# Finding the square that refutes an approximate density matrix: one C–O π bond and one Fe–C σ bond of Fe(CO)₆ with its C12–O13 bond stretched to 1.35 Å

Fe(CO)₆, octahedral at the metal, with its C12–O13 bond stretched from 1.15 to 1.35 Å. Bond lengths in Å: Fe–C12 1.84. We keep 4 electrons in 4 localized RHF/6-31G orbitals, and freeze the other 106. Filled in the mean field: 1 = σ(Fe–C12), 2 = π(C12–O13). Empty: 3 = π*(C12–O13), 4 = σ*(Fe–C12).

H = Σ h_pq E_pq + ½ Σ (pq|rs) (E_pq E_rs − δ_qr E_ps), where E_pq = a†_p↑ a_q↑ + a†_p↓ a_q↓. It is defined by these rounded integrals, in units of 10 millihartree, with h_pq = h_qp and (pq|rs) = (qp|rs) = (rs|pq). Any others are zero.
h11 = −200, h22 = −171, h33 = −155, h44 = −71, h14 = 15, h23 = −7
(11|11) = 63, (11|22) = 33, (11|33) = 49, (11|44) = 38, (22|22) = 59, (22|33) = 48, (22|44) = 20, (33|33) = 55, (33|44) = 28, (44|44) = 55
(12|12) = 2, (13|13) = 7, (14|14) = 5, (23|23) = 14, (34|34) = 1
(11|14) = −7, (11|23) = 11, (22|14) = −4, (22|23) = −12, (33|14) = −7, (33|23) = 3, (44|14) = 5, (44|23) = 5
(12|13) = 3, (12|34) = −1, (13|24) = −1, (13|34) = −2, (14|23) = −2

Proved bounds are rounded outwards. Means, estimates and other approximate numbers below are rounded one at a time, so a list of them can miss its exact total in the last digit, and one that shows as zero may just be small.

Several common approximations to the lowest energy E of 4 electrons aren't the energy of any state, so they can fall below E. When one does, its one- and two-electron density matrices must give a negative mean to some operator that is really nonnegative. The aim is to find a simple one, a square |A|² = A†A, since the same squares are what a rigorous lower bound would need.

## A trial state

H is small enough to diagonalize numerically, so we use the ground state and its energy to choose a short trial state, allowing up to six configurations and 20 determinants in all. For an upper bound, mix these configurations, where |2↑↓0⟩ means a†_1↑ a†_1↓ a†_2↑ a†_3↓ acting on the vacuum, and so on:
φ1 = |2200⟩
φ2 = |2020⟩
φ3 = |0220⟩
φ4 = |2↑↓0⟩ − |2↓↑0⟩
φ5 = |0202⟩
φ6 = |↑↓↑↓⟩ − |↑↓↓↑⟩ − |↓↑↑↓⟩ + |↓↑↓↑⟩
The determinant |2200⟩ has the energy −2·200 − 2·171 + 63 + 59 + 4·33 − 2·2 = −492. By the Slater–Condon rules, the lower triangle of ⟨φi|H + 492|φj⟩ is
φ1: 0
φ2: 14, 82
φ3: 7, 2, 118
φ4: 0, 30, −6, 92
φ5: 5, 0, 1, 0, 202
φ6: 6, 0, −2, 10, 0, 404
Take ψ = 100 φ1 − 18 φ2 − 5 φ3 + 5 φ4 − 2 φ5 − 2 φ6. Then ⟨ψ|H + 492|ψ⟩ = −32518 and ⟨ψ|ψ⟩ = 10419, so E ≤ −492 − 32518/10419 ≤ −495.12.

## Three approximations

For each excited configuration φk, let v be its matrix element with φ1, d its diagonal element in the matrix above, and s = ⟨φk|φk⟩. Second-order (Epstein–Nesbet) perturbation theory gives it the amplitude −v/d and lowers the energy by v²/d. Treating the excitations as independent solves each 2 × 2 problem with φ1 exactly, which lowers the energy by √((d/2s)² + v²/s) − d/2s. The coupled electron pair approximation CEPA(0) keeps the couplings between the excitations, and solves Σ_l K_kl t_l = −v_k, with K the excited configurations' block of the matrix above. Each excitation then lowers the energy by −v t. We confine all three methods to these configurations, which we picked from the single and double excitations of φ1 in the ground state.

| configuration | v | d | s | second order | independent | CEPA(0) t | −v t |
| --- | --- | --- | --- | --- | --- | --- | --- |
| φ2 | 14 | 82 | 1 | 2.390 | 2.324 | −0.1917 | 2.684 |
| φ3 | 7 | 118 | 1 | 0.415 | 0.414 | −0.053 | 0.371 |
| φ4 | 0 | 92 | 2 | 0.000 | 0.000 | 0.061 | 0.000 |
| φ5 | 5 | 202 | 1 | 0.124 | 0.124 | −0.02449 | 0.122 |
| φ6 | 6 | 404 | 4 | 0.089 | 0.089 | −0.0166 | 0.100 |

The energies are about −495.02 from second-order perturbation theory, −494.95 from independent excitations and −495.28 from CEPA(0). Diagonalizing gives E ≈ −495.17 (computed, not proved), so one of them is too low. Consider CEPA(0).

## Its density matrices

The linear equations make ⟨u|H − E₁|u⟩ stationary, for u = φ1 + Σ t φ and E₁ the energy of φ1, and its value is then Σ v t. So the method's energy is Σ w ⟨u|H|u⟩ for these unnormalized vectors u and weights w, with the amplitudes rounded:
u1 = φ1 − 0.192 φ2 − 0.053 φ3 + 0.061 φ4 − 0.024 φ5 − 0.017 φ6, with w = 1
u2 = φ1, with w = −0.048847
The last weight makes Σ w ⟨u|u⟩ = 1. With these rounded amplitudes, taking the means of all one- and two-electron operators by the same rule gives the energy −495.28 and the occupations (1.992, 1.918, 0.088, 0.002), after rounding. Only φ1 has a negative weight. So a square can be negative only if it is smaller on u1 than on φ1, for their lengths.

## The search

Let P_pp = a_p↓ a_p↑ and P_pq = a_q↓ a_p↑ + a_p↓ a_q↑ remove singlet pairs, let R_pq = (√2 a_q↑ a_p↑, a_q↓ a_p↑ + a_q↑ a_p↓, √2 a_q↓ a_p↓) remove a triplet pair, and let S_pq = ½ a_p† σ a_q, with σ the Pauli matrices. Write P12 for P_pq with p = 1 and q = 2, and so on, and sum a vector's square over its components. Squares of the P and R make up the D condition, those of their adjoints the Q condition, and those of the E and S the G condition. In each of the six types P, R, P†, R†, E and S, start from an operator A that annihilates φ1, and an operator B that takes φ1, or another configuration, to the same place as A takes an excited configuration. The mean of |A + cB|² is least at c = −⟨A†B⟩/⟨B†B⟩, where it is ⟨A†A⟩ − ⟨A†B⟩²/⟨B†B⟩. To find such pairs, compute these means for every A that annihilates φ1 and every B of its type that doesn't, apart from the E_pp and S_pp.

Of the 32 pairs with |⟨A†B⟩| > 0.02 and ⟨B†B⟩ > 0.1, the table has the eight with the largest ⟨A†B⟩²/⟨B†B⟩, taking at most two of each type.

| A | B | ⟨A†A⟩ | ⟨A†B⟩ | ⟨B†B⟩ | least mean |
| --- | --- | --- | --- | --- | --- |
| P23 | P22 | 0.0211 | 0.1220 | 0.9545 | 0.0055 |
| P33 | P22 | 0.0397 | −0.1920 | 0.9545 | 0.0011 |
| R13 | R12 | 0.24524 | 0.29573 | 5.72924 | 0.2300 |
| P22† | P33† | 0.03686 | −0.19200 | 0.95173 | −0.0019 |
| P23† | P33† | 0.01546 | −0.12200 | 0.95173 | −0.0002 |
| R24† | R34† | 0.24524 | −0.29573 | 5.72924 | 0.2300 |
| E23 | E32 | 0.08919 | −0.38400 | 1.91892 | 0.0123 |
| S23 | S32 | 0.0557 | 0.2880 | 1.4280 | −0.0024 |

An operator can take part in several excitations, and then it needs a partner for each. So in each type, take up to ten operators from the leading pairs, and try every set of two to four of them that has an A and a B and is connected by means above 0.02 in size. The best set is the one whose matrix of means ⟨X†Y⟩ has the lowest eigenvalue, after a penalty for each extra operator. Of the 76 sets tried, here is the best in each type, unless it has only two operators, with the lower triangle of its matrix of means.

For removing a singlet pair:
P33: 0.0397
P11: −0.0530, 0.9955
P22: −0.1920, 0.0102, 0.9545
Before rounding, its lowest eigenvalue is about −0.0015.

For moving an electron:
E13: 0.0062
E31: −0.1060, 1.9103
E42: 0.0340, −0.0018, 1.9159
Before rounding, its lowest eigenvalue is about −0.0003.

## A negative square

Among the best sets of each type, the most negative eigenvalue is about −0.0023, and comes from moving an electron with a spin matrix. Rounding its eigenvector gives the square
|S23 − 0.2 S32|²
Its matrix elements ⟨u|·|u⟩ in u1 and u2 are about 0.00058 and 0.06000. With their weights these add up to about −0.00235, and exact arithmetic confirms that the sum is negative. In ψ, which is a real state, the same square has the mean 0.00120.

## Result

So it is proved that no state, pure or mixed, has these density matrices: they break the G condition. The lowest eigenvalues of the whole D, Q and G matrices, in these operators, are about −0.0018, −0.0026 and −0.0043. Imposing all three conditions and minimizing gives a lower bound of about −495.22 (computed, not proved), which rules out the approximate energy too, by 0.06.

# The same method for the π electrons of the molecule C=C(F)ON

The molecule C₂H₄FNO (SMILES C=C(F)ON, with its heavy atoms numbered from the left). Bond lengths in Å: C1–C2 1.32. We keep 6 electrons in 4 localized RHF/6-31G orbitals, and freeze the other 34. Filled in the mean field: 1 = p(F), 2 = p(O), 3 = π(C1–C2). Empty: 4 = π*(C1–C2).

H = Σ h_pq E_pq + ½ Σ (pq|rs) (E_pq E_rs − δ_qr E_ps), where E_pq = a†_p↑ a_q↑ + a†_p↓ a_q↓. It is defined by these rounded integrals, in millihartree, with h_pq = h_qp and (pq|rs) = (qp|rs) = (rs|pq). Any others are zero.
h11 = −2565, h22 = −2333, h33 = −1959, h44 = −1740, h12 = −8, h13 = −108, h14 = −53, h23 = −125, h24 = −31, h34 = 258
(11|11) = 883, (11|22) = 236, (11|33) = 274, (11|44) = 315, (22|22) = 756, (22|33) = 268, (22|44) = 316, (33|33) = 467, (33|44) = 466, (44|44) = 493
(12|12) = 1, (13|13) = 4, (14|14) = 26, (23|23) = 6, (24|24) = 34, (34|34) = 138
(11|12) = −9, (11|13) = 4, (11|14) = 107, (11|23) = 13, (11|24) = −14, (11|34) = −66, (22|12) = −7, (22|13) = 10, (22|14) = −10, (22|23) = 10, (22|24) = 106, (22|34) = −65, (33|12) = 5, (33|14) = −29, (33|23) = 1, (33|24) = −38, (33|34) = 1, (44|12) = 5, (44|13) = 4, (44|14) = −25, (44|23) = 6, (44|24) = −32, (44|34) = −27
(12|14) = −3, (12|24) = −3, (12|34) = 1, (13|14) = −2, (13|23) = 4, (13|24) = 1, (13|34) = −21, (14|23) = 1, (14|24) = 3, (14|34) = −5, (23|24) = −1, (23|34) = −27, (24|34) = −6

Several common approximations to the lowest energy E of 6 electrons aren't the energy of any state, so they can fall below E.

## A trial state

H is small enough to diagonalize numerically, so we use the ground state and its energy to choose a short trial state, allowing up to six configurations and 20 determinants in all. For an upper bound, mix these configurations, where |2↑↓2⟩ means a†_1↑ a†_1↓ a†_2↑ a†_3↓ a†_4↑ a†_4↓ acting on the vacuum, and so on:
φ1 = |2220⟩
φ2 = |2202⟩
φ3 = |2↑↓2⟩ − |2↓↑2⟩
φ4 = |2022⟩
φ5 = |↑2↓2⟩ − |↓2↑2⟩
φ6 = |0222⟩
The determinant |2220⟩ has the energy −2·2565 − 2·2333 − 2·1959 + 883 + 756 + 467 + 4·236 + 4·274 + 4·268 − 2·1 − 2·4 − 2·6 = −8518. By the Slater–Condon rules, the lower triangle of ⟨φi|H + 8518|φj⟩ is
φ1: 0
φ2: 138, 720
φ3: 12, −142, 1762
φ4: 34, 6, −160, 1717
φ5: 10, −142, 40, 0, 1940
φ6: 26, 4, 0, 1, −150, 2014
Take ψ = 100 φ1 − 19 φ2 − 2 φ3 − 2 φ4 − 2 φ5 − φ6. Then ⟨ψ|H + 8518|ψ⟩ = −290922 and ⟨ψ|ψ⟩ = 10382, so E ≤ −8518 − 290922/10382 ≤ −8546.0.

## Three approximations

| configuration | v | d | s | second order | independent | CEPA(0) t | −v t |
| --- | --- | --- | --- | --- | --- | --- | --- |
| φ2 | 138 | 720 | 1 | 26.45 | 25.54 | −0.2002 | 27.63 |
| φ3 | 12 | 1762 | 2 | 0.08 | 0.08 | −0.024 | 0.29 |
| φ4 | 34 | 1717 | 1 | 0.67 | 0.67 | −0.0214 | 0.73 |
| φ5 | 10 | 1940 | 2 | 0.05 | 0.05 | −0.020 | 0.20 |
| φ6 | 26 | 2014 | 1 | 0.34 | 0.34 | −0.014 | 0.36 |

The energies are about −8545.6 from second-order perturbation theory, −8544.7 from independent excitations and −8547.2 from CEPA(0). Diagonalizing gives E ≈ −8546.3 (computed, not proved), so one of them is too low. Consider CEPA(0).

## Its density matrices

The linear equations make ⟨u|H − E₁|u⟩ stationary, for u = φ1 + Σ t φ and E₁ the energy of φ1, and its value is then Σ v t. So the method's energy is Σ w ⟨u|H|u⟩ for these unnormalized vectors u and weights w, with the amplitudes rounded:
u1 = φ1 − 0.2 φ2 − 0.024 φ3 − 0.021 φ4 − 0.02 φ5 − 0.014 φ6, with w = 1
u2 = φ1, with w = −0.042589
With these rounded amplitudes, taking the means of all one- and two-electron operators by the same rule gives the energy −8547.2 and the occupations (1.999, 1.998, 1.918, 0.085), after rounding. Only φ1 has a negative weight. So a square can be negative only if it is smaller on u1 than on φ1, for their lengths.

## The search

Of the 22 pairs with |⟨A†B⟩| > 0.02 and ⟨B†B⟩ > 0.1, the table has the eight with the largest ⟨A†B⟩²/⟨B†B⟩, taking at most two of each type.

| A | B | ⟨A†A⟩ | ⟨A†B⟩ | ⟨B†B⟩ | least mean |
| --- | --- | --- | --- | --- | --- |
| P44 | P23 | 0.0426 | 0.0480 | 1.9183 | 0.0414 |
| P44 | P33 | 0.0426 | −0.2000 | 0.9580 | 0.0008 |
| P23† | P44† | 0.0023 | 0.0480 | 0.9574 | −0.0001 |
| P33† | P44† | 0.0400 | −0.2000 | 0.9574 | −0.0018 |
| E24 | E43 | 0.0020 | 0.0480 | 1.9148 | 0.0008 |
| E34 | E43 | 0.0820 | −0.4000 | 1.9148 | −0.0016 |
| S24 | S43 | 0.0015 | −0.0360 | 1.4361 | 0.0006 |
| S34 | S43 | 0.0615 | 0.3000 | 1.4361 | −0.0012 |

Of the 82 sets tried, here is the best in each type, unless it has only two operators, with the lower triangle of its matrix of means.

For removing a singlet pair:
P44: 0.0426
P33: −0.2000, 0.9580
P13: 0.0400, 0.0006, 1.9185
P23: 0.0480, 0.0010, 0.0010, 1.9183
Before rounding, its lowest eigenvalue is about −0.0012.

For moving an electron:
E34: 0.0820
E41: 0.0400, 1.9148
E42: 0.0480, 0.0000, 1.9148
E43: −0.4000, 0.0000, 0.0000, 1.9148
Before rounding, its lowest eigenvalue is about −0.0035.

For moving an electron with a spin matrix:
S34: 0.0615
S41: −0.0300, 1.4361
S42: −0.0360, 0.0000, 1.4361
S43: 0.3000, 0.0000, 0.0000, 1.4361
Before rounding, its lowest eigenvalue is about −0.0026.

## A negative square

Among the best sets of each type, the most negative eigenvalue is about −0.0035, and comes from moving an electron. Rounding its eigenvector gives the square
|E34 − 0.02 E41 − 0.03 E42 + 0.21 E43|²
Its matrix elements ⟨u|·|u⟩ in u1 and u2 are about 0.00027 and 0.09080. With their weights these add up to about −0.00360, and exact arithmetic confirms that the sum is negative. In ψ, which is a real state, the same square has the mean 0.00096.

## Result

So it is proved that no state, pure or mixed, has these density matrices: they break the G condition. The lowest eigenvalues of the whole D, Q and G matrices, in these operators, are about −0.0017, −0.0019 and −0.0036. Imposing all three conditions and minimizing gives a lower bound of about −8546.3 (computed, not proved), which rules out the approximate energy too, by 0.9.

# The same method for 6 electrons in 6 orbitals of the triplet [CH]OCC=C with its C3–C4–C5–H10 dihedral at 0°

The triplet C₄H₆O (SMILES [CH]OCC=C, with its heavy atoms numbered from the left), turned about its C4–C5 bond so that the dihedral C3–C4–C5–H10 is 0° (from 3°). Bond lengths in Å: C4–C5 1.32; C4–H9 1.08. We keep 6 electrons in 6 localized ROHF/6-31G orbitals of the triplet, and freeze the other 32. Filled in the mean field: 1 = σ(C4–H9), 2 = π(C4–C5). Half filled: 3 = sp(C1), 4 = p(C1). Empty: 5 = π*(C4–C5), 6 = σ*(C4–H9). Only the repulsion integrals that round to at least 10 millihartree in size are kept, and the mean field of the others is included in h.

H = Σ h_pq E_pq + ½ Σ (pq|rs) (E_pq E_rs − δ_qr E_ps), where E_pq = a†_p↑ a_q↑ + a†_p↓ a_q↓. It is defined by these rounded integrals, in millihartree, with h_pq = h_qp and (pq|rs) = (qp|rs) = (rs|pq). Any others are zero.
h11 = −2419, h22 = −1898, h33 = −1528, h44 = −1453, h55 = −1635, h66 = −1505, h12 = 4, h16 = −162, h23 = 5, h24 = −1, h25 = −232, h36 = 1, h45 = −9, h46 = 1, h56 = −9
(11|11) = 692, (11|22) = 372, (11|33) = 157, (11|44) = 156, (11|55) = 400, (11|66) = 646, (22|22) = 446, (22|33) = 165, (22|44) = 165, (22|55) = 462, (22|66) = 371, (33|33) = 583, (33|44) = 494, (33|55) = 163, (33|66) = 155, (44|44) = 546, (44|55) = 164, (44|66) = 155, (55|55) = 503, (55|66) = 399, (66|66) = 653
(12|12) = 19, (15|15) = 26, (16|16) = 160, (25|25) = 139, (26|26) = 12, (34|34) = 45, (56|56) = 19
(11|25) = 115, (22|16) = 76, (22|45) = 11, (33|16) = 11, (33|25) = 12, (33|45) = −13, (44|16) = 12, (44|25) = 12, (44|45) = −15, (55|16) = 90, (55|45) = 12, (66|25) = 112
(12|15) = 21, (12|26) = 13, (12|56) = 16, (15|26) = 15, (15|56) = 19, (16|25) = 39, (26|56) = 15

Several common approximations to the lowest energy E of 6 electrons aren't the energy of any state, so they can fall below E.

## A trial state

H is small enough to diagonalize numerically, so we use the ground state and its energy to choose a short trial state, allowing up to six configurations and 20 determinants in all. For an upper bound, mix these configurations, where |22↑↑00⟩ means a†_1↑ a†_1↓ a†_2↑ a†_2↓ a†_3↑ a†_4↑ acting on the vacuum, and so on:
φ1 = |22↑↑00⟩
φ2 = |20↑↑20⟩
φ3 = |02↑↑02⟩
φ4 = |↑↓↑↑↑↓⟩ − |↑↓↑↑↓↑⟩ − |↓↑↑↑↑↓⟩ + |↓↑↑↑↓↑⟩
φ5 = |02↑↑20⟩
φ6 = |2↑2↑00⟩
The determinant |22↑↑00⟩ has the energy −2·2419 − 2·1898 − 1528 − 1453 + 692 + 446 + 4·372 + 2·157 + 2·156 + 2·165 + 2·165 + 494 − 2·19 − 45 = −7292. By the Slater–Condon rules, the lower triangle of ⟨φi|H + 7292|φj⟩ is
φ1: 0
φ2: 139, 675
φ3: 160, 0, 1793
φ4: −108, −14, −14, 4410
φ5: 26, 19, 19, 34, 1527
φ6: −5, 0, 0, 0, 0, 425
Take ψ = 100 φ1 − 19 φ2 − 9 φ3 + 2 φ4 − φ5 + φ6. Then ⟨ψ|H + 7292|ψ⟩ = −454604 and ⟨ψ|ψ⟩ = 10460, so E ≤ −7292 − 454604/10460 ≤ −7335.4.

## Three approximations

| configuration | v | d | s | second order | independent | CEPA(0) t | −v t |
| --- | --- | --- | --- | --- | --- | --- | --- |
| φ2 | 139 | 675 | 1 | 28.62 | 27.50 | −0.205 | 28.50 |
| φ3 | 160 | 1793 | 1 | 14.28 | 14.17 | −0.0889 | 14.22 |
| φ4 | −108 | 4410 | 4 | 2.64 | 2.64 | 0.0237 | 2.56 |
| φ5 | 26 | 1527 | 1 | 0.44 | 0.44 | −0.014 | 0.36 |
| φ6 | −5 | 425 | 1 | 0.06 | 0.06 | 0.012 | 0.06 |

The energies are about −7338.0 from second-order perturbation theory, −7336.8 from independent excitations and −7337.7 from CEPA(0). Diagonalizing gives E ≈ −7336.6 (computed, not proved), so all three are too low. Consider CEPA(0).

## Its density matrices

The linear equations make ⟨u|H − E₁|u⟩ stationary, for u = φ1 + Σ t φ and E₁ the energy of φ1, and its value is then Σ v t. So the method's energy is Σ w ⟨u|H|u⟩ for these unnormalized vectors u and weights w, with the amplitudes rounded:
u1 = φ1 − 0.205 φ2 − 0.089 φ3 + 0.024 φ4 − 0.014 φ5 + 0.012 φ6, with w = 1
u2 = φ1, with w = −0.05259
With these rounded amplitudes, taking the means of all one- and two-electron operators by the same rule gives the energy −7337.7 and the occupations (1.981, 1.914, 1.000, 1.000, 0.087, 0.018), after rounding. Only φ1 has a negative weight. So a square can be negative only if it is smaller on u1 than on φ1, for their lengths.

## The search

Of the 23 pairs with |⟨A†B⟩| > 0.02 and ⟨B†B⟩ > 0.1, the table has the eight with the largest ⟨A†B⟩²/⟨B†B⟩, taking at most two of each type.

| A | B | ⟨A†A⟩ | ⟨A†B⟩ | ⟨B†B⟩ | least mean |
| --- | --- | --- | --- | --- | --- |
| P55 | P22 | 0.0422 | −0.2050 | 0.9555 | −0.0018 |
| P66 | P11 | 0.0079 | −0.0890 | 0.9896 | −0.0001 |
| P11† | P66† | 0.0081 | −0.0890 | 0.9898 | 0.0001 |
| P22† | P55† | 0.0420 | −0.2050 | 0.9555 | −0.0020 |
| E16 | E61 | 0.0170 | −0.1780 | 1.9803 | 0.0010 |
| E25 | E52 | 0.0852 | −0.4100 | 1.9120 | −0.0027 |
| S16 | S61 | 0.0127 | 0.1335 | 1.4852 | 0.0007 |
| S25 | S52 | 0.0639 | 0.3075 | 1.4340 | −0.0020 |

Of the 39 sets tried, here is the best in each type, unless it has only two operators, with the lower triangle of its matrix of means.

For moving an electron:
E25: 0.0852
E52: −0.4100, 1.9120
E61: −0.0480, 0.0141, 1.9803
Before rounding, its lowest eigenvalue is about −0.0036.

For moving an electron with a spin matrix:
S25: 0.0639
S52: 0.3075, 1.4340
S61: 0.0360, 0.0106, 1.4852
Before rounding, its lowest eigenvalue is about −0.0027.

## A negative square

Among the best sets of each type, the most negative eigenvalue is about −0.0036, and comes from moving an electron. Rounding its eigenvector gives the square
|E25 + 0.21 E52 + 0.02 E61|²
Its matrix elements ⟨u|·|u⟩ in u1 and u2 are about 0.00099 and 0.08900. With their weights these add up to about −0.00369, and exact arithmetic confirms that the sum is negative. In ψ, which is a real state, the same square has the mean 0.00160.

## Result

So it is proved that no state, pure or mixed, has these density matrices: they break the G condition. The lowest eigenvalues of the whole D, Q and G matrices, in these operators, are about −0.0019, −0.0019 and −0.0036. Imposing all three conditions and minimizing gives a lower bound of about −7338.4 (computed, not proved), which is 0.7 below the approximate energy. So these squares rule out the method's density matrices, but this bound doesn't rule out its energy.

# The same method for 6 electrons in 6 orbitals of the triplet [CH]OCC=C with its C3–C4–C5–H10 dihedral at 88°

The triplet C₄H₆O (SMILES [CH]OCC=C, with its heavy atoms numbered from the left), turned about its C4–C5 bond so that the dihedral C3–C4–C5–H10 is 88° (from 3°). Bond lengths in Å: C4–C5 1.32; C4–H9 1.08. We keep 6 electrons in 6 localized ROHF/6-31G orbitals of the triplet, and freeze the other 32. Filled in the mean field: 1 = σ(C4–H9), 2 = π(C4–C5). Half filled: 3 = sp(C1), 4 = p(C1). Empty: 5 = π*(C4–C5), 6 = σ*(C4–H9). Only the repulsion integrals that round to at least 10 millihartree in size are kept, and the mean field of the others is included in h.

H = Σ h_pq E_pq + ½ Σ (pq|rs) (E_pq E_rs − δ_qr E_ps), where E_pq = a†_p↑ a_q↑ + a†_p↓ a_q↓. It is defined by these rounded integrals, in millihartree, with h_pq = h_qp and (pq|rs) = (qp|rs) = (rs|pq). Any others are zero.
h11 = −2410, h22 = −1855, h33 = −1544, h44 = −1473, h55 = −1666, h66 = −1517, h12 = −65, h13 = −1, h14 = 1, h15 = −18, h16 = −159, h23 = 13, h25 = −228, h34 = −19, h35 = −2, h36 = 1, h45 = −37, h46 = 4, h56 = 116
(11|11) = 686, (11|22) = 371, (11|33) = 161, (11|44) = 160, (11|55) = 401, (11|66) = 642, (22|22) = 434, (22|33) = 167, (22|44) = 169, (22|55) = 457, (22|66) = 368, (33|33) = 583, (33|44) = 492, (33|55) = 167, (33|66) = 158, (44|44) = 544, (44|55) = 169, (44|66) = 158, (55|55) = 501, (55|66) = 399, (66|66) = 649
(12|12) = 19, (15|15) = 25, (16|16) = 161, (25|25) = 136, (26|26) = 12, (34|34) = 45, (56|56) = 18
(11|15) = 18, (11|25) = 112, (11|45) = 16, (22|16) = 72, (22|34) = 10, (22|45) = 18, (33|16) = 14, (33|23) = −11, (33|25) = 13, (33|45) = −22, (44|16) = 15, (44|25) = 13, (44|45) = −25, (55|16) = 88, (55|45) = 20, (55|56) = 10, (66|15) = 15, (66|25) = 108, (66|45) = 16
(12|15) = 21, (12|26) = 12, (12|56) = 15, (15|26) = 14, (15|56) = 18, (16|25) = 37, (24|25) = 10, (26|56) = 14

Several common approximations to the lowest energy E of 6 electrons aren't the energy of any state, so they can fall below E.

## A trial state

H is small enough to diagonalize numerically, so we use the ground state and its energy to choose a short trial state, allowing up to six configurations and 20 determinants in all. For an upper bound, mix these configurations, where |20↑↑↑↓⟩ means a†_1↑ a†_1↓ a†_3↑ a†_4↑ a†_5↑ a†_6↓ acting on the vacuum, and so on:
φ1 = |22↑↑00⟩
φ2 = |20↑↑20⟩
φ3 = |02↑↑02⟩
φ4 = |↑↓↑↑↑↓⟩ − |↑↓↑↑↓↑⟩ − |↓↑↑↑↑↓⟩ + |↓↑↑↑↓↑⟩
φ5 = |20↑↑↑↓⟩ − |20↑↑↓↑⟩
φ6 = |↑↓↑↑20⟩ − |↓↑↑↑20⟩
The determinant |22↑↑00⟩ has the energy −2·2410 − 2·1855 − 1544 − 1473 + 686 + 434 + 4·371 + 2·161 + 2·160 + 2·167 + 2·169 + 492 − 2·19 − 45 = −7220. By the Slater–Condon rules, the lower triangle of ⟨φi|H + 7220|φj⟩ is
φ1: 0
φ2: 136, 553
φ3: 161, 0, 1741
φ4: −102, −14, −14, 4076
φ5: 0, 252, 0, −260, 1888
φ6: 0, −130, 0, 504, 32, 1656
Take ψ = 100 φ1 − 25 φ2 − 9 φ3 + 3 φ4 + 4 φ5 − 3 φ6. Then ⟨ψ|H + 7220|ψ⟩ = −545682 and ⟨ψ|ψ⟩ = 10792, so E ≤ −7220 − 545682/10792 ≤ −7270.5.

## Three approximations

| configuration | v | d | s | second order | independent | CEPA(0) t | −v t |
| --- | --- | --- | --- | --- | --- | --- | --- |
| φ2 | 136 | 553 | 1 | 33.4 | 31.6 | −0.271 | 36.9 |
| φ3 | 161 | 1741 | 1 | 14.9 | 14.8 | −0.092 | 14.8 |
| φ4 | −102 | 4076 | 4 | 2.6 | 2.5 | 0.030 | 3.1 |
| φ5 | 0 | 1888 | 2 | 0.0 | 0.0 | 0.041 | 0.0 |
| φ6 | 0 | 1656 | 2 | 0.0 | 0.0 | −0.031 | 0.0 |

The energies are about −7270.9 from second-order perturbation theory, −7268.9 from independent excitations and −7274.8 from CEPA(0). Diagonalizing gives E ≈ −7273.5 (computed, not proved), so one of them is too low. Consider CEPA(0).

## Its density matrices

The linear equations make ⟨u|H − E₁|u⟩ stationary, for u = φ1 + Σ t φ and E₁ the energy of φ1, and its value is then Σ v t. So the method's energy is Σ w ⟨u|H|u⟩ for these unnormalized vectors u and weights w, with the amplitudes rounded:
u1 = φ1 − 0.271 φ2 − 0.092 φ3 + 0.03 φ4 + 0.041 φ5 − 0.031 φ6, with w = 1
u2 = φ1, with w = −0.090789
With these rounded amplitudes, taking the means of all one- and two-electron operators by the same rule gives the energy −7274.8 and the occupations (1.978, 1.841, 1.000, 1.000, 0.158, 0.024), after rounding. Only φ1 has a negative weight. So a square can be negative only if it is smaller on u1 than on φ1, for their lengths.

## The search

Of the 30 pairs with |⟨A†B⟩| > 0.02 and ⟨B†B⟩ > 0.1, the table has the eight with the largest ⟨A†B⟩²/⟨B†B⟩, taking at most two of each type.

| A | B | ⟨A†A⟩ | ⟨A†B⟩ | ⟨B†B⟩ | least mean |
| --- | --- | --- | --- | --- | --- |
| P55 | P22 | 0.07536 | −0.27100 | 0.91768 | −0.0047 |
| P66 | P11 | 0.0085 | −0.0920 | 0.9860 | −0.0001 |
| P11† | P66† | 0.0085 | −0.0920 | 0.9846 | −0.0001 |
| P22† | P55† | 0.0768 | −0.2710 | 0.9177 | −0.0032 |
| E16 | E61 | 0.01873 | −0.18400 | 1.97239 | 0.0016 |
| E25 | E52 | 0.1540 | −0.5420 | 1.8371 | −0.0059 |
| S16 | S61 | 0.01405 | 0.13800 | 1.47929 | 0.0012 |
| S25 | S52 | 0.11547 | 0.40650 | 1.37786 | −0.0045 |

Of the 171 sets tried, here is the best in each type, unless it has only two operators, with the lower triangle of its matrix of means.

For removing a singlet pair:
P55: 0.0754
P22: −0.2710, 0.9177
P12: 0.0620, 0.0000, 1.8295
Before rounding, its lowest eigenvalue is about −0.0062.

For adding a singlet pair:
P22†: 0.0768
P55†: −0.2710, 0.9177
P56†: 0.0820, 0.0000, 1.8323
Before rounding, its lowest eigenvalue is about −0.0063.

For moving an electron:
E25: 0.1540
E52: −0.5420, 1.8371
E62: 0.0820, 0.0019, 1.8221
Before rounding, its lowest eigenvalue is about −0.0089.

For moving an electron with a spin matrix:
S25: 0.1155
S52: 0.4065, 1.3779
S62: −0.0615, 0.0014, 1.3666
Before rounding, its lowest eigenvalue is about −0.0067.

## A negative square

Among the best sets of each type, the most negative eigenvalue is about −0.0089, and comes from moving an electron. Rounding its eigenvector gives the square
|E25 + 0.29 E52 − 0.05 E62|²
Its matrix elements ⟨u|·|u⟩ in u1 and u2 are about 0.006136 and 0.173200. With their weights these add up to about −0.00959, and exact arithmetic confirms that the sum is negative. In ψ, which is a real state, the same square has the mean 0.00785.

## Result

So it is proved that no state, pure or mixed, has these density matrices: they break the G condition. The lowest eigenvalues of the whole D, Q and G matrices, in these operators, are about −0.0070, −0.0068 and −0.0128. Imposing all three conditions and minimizing gives a lower bound of about −7276.5 (computed, not proved), which is 1.7 below the approximate energy. So these squares rule out the method's density matrices, but this bound doesn't rule out its energy.